The low levels of He₂H₆⁹⁺ as a piece of the simple cubic lattice

Nuclei 1–8, of charges 1, 1, 2, 1, 1, 2, 1, 1, are fixed at (0,1,0), (1,0,1), (1,1,0), (1,1,1), (2,1,0), (2,1,1), (2,2,0) and (3,1,1), in units of 0.8. An electron in ℝ³, at distances r₁, …, r₈ from them, has H = −½Δ − 1/r₁ − 1/r₂ − 2/r₃ − 1/r₄ − 1/r₅ − 2/r₆ − 1/r₇ − 1/r₈ in atomic units. Which levels lie below −5.12, and in what order?

Bounds are rounded outwards (lower ones down, upper ones up). Gaps come from the printed bounds.

The point group Ci makes the sites within {1,8}, {2,7}, {3,6} and {4,5} equivalent. Its 2 symmetry sectors are named here by a function that belongs to each, about the centroid, (s) being the invariant one. The second level of (s) is called 2(s). One s orbital on each of the 8 sites spans 4×(s) and 4×(x), and the 24 p orbitals span 12×(s) and 12×(x).

The table gives the distances Rᵢⱼ and, from their unrounded values, the potential of the other charges Zⱼ and ⟨H⟩ (rounded up) in each nucleus's own 1s orbital.
site | to 1 | to 2 | to 3 | to 4 | to 5 | to 6 | to 7 | to 8 | Σ Zⱼ/Rᵢⱼ | 1s energy
1 | 0 | 1.39 | 0.8 | 1.13 | 1.6 | 1.79 | 1.79 | 2.53 | 6.80 | −5.88
2 | 1.39 | 0 | 1.13 | 0.8 | 1.39 | 1.13 | 1.96 | 1.79 | 7.30 | −6.27
3 | 0.8 | 1.13 | 0 | 0.8 | 0.8 | 1.13 | 1.13 | 1.79 | 7.84 | −9.32
4 | 1.13 | 0.8 | 0.8 | 0 | 1.13 | 0.8 | 1.39 | 1.6 | 9.36 | −7.02

By Birman–Schwinger, the levels below −(3.2)²/2 are as many as the eigenvalues above 3.2 of Σ ZᵢPᵢₙ/n, where Zᵢ is site i's charge and Pᵢₙ projects on its shell n of Sturmians (hydrogen orbitals with exponent 3.2) in the inner product of −½Δ + 5.12. Past shell N, replacing 1/n by 0 can only lower that count, and by 1/(N+1) only raise it. The larger count is finite once 10/(N+1) < 3.2, from N = 3 on. Interval arithmetic gives these numbers of levels in each sector, and of states in all:
N | (s) | (x) | states | time
2 | ≥1 | ≥0 | ≥1 | 10 ms
3 | 1–5 | 2–4 | 3–9 | 30 ms
4 | 1–3 | 3 | 4–6 | 50 ms
6 | 3 | 3 | 6 | 0.2 s
So exactly 6 states, not counting spin, lie below −5.12.

Moving the exponent from 3.2 until a count changes encloses each level E.
level | N=4 (0.3 s) | N=6 (0.7 s) | N=8 (3.3 s) | functions | last gap/(−E)
1(s) | [−10.65, −10.08] | [−10.56, −10.45] | [−10.535, −10.493] | 816 | 0.4%
2(s) | [−6.04, −4.76] | [−5.80, −5.59] | [−5.766, −5.712] | 816 | 0.9%
3(s) | [−5.78, −4.39] | [−5.55, −5.31] | [−5.508, −5.436] | 816 | 1%
1(x) | [−8.63, −7.41] | [−8.42, −8.19] | [−8.377, −8.294] | 816 | 1%
2(x) | [−7.44, −6.70] | [−7.352, −7.267] | [−7.340, −7.316] | 816 | 0.3%
3(x) | [−6.62, −6.07] | [−6.548, −6.484] | [−6.540, −6.524] | 816 | 0.2%
Of 9 pairs of levels in different sectors, these columns order 9, 9 and 9. N = 8 proves 1(s) < 1(x) < 2(x) < 3(x) < 2(s) < 3(s).

The first excitation, to 1(x), costs between 2.11 and 2.25.

With all lengths times 2, N = 8 gives 1(s) in [−6.29, −6.12], 1(x) in [−5.88, −5.60], 2(x) in [−4.780, −4.734], 3(x) in [−4.271, −4.236], 2(s) in [−4.54, −4.31] and 3(s) in [−3.95, −3.84]. So on the way 3(x) crosses 2(s).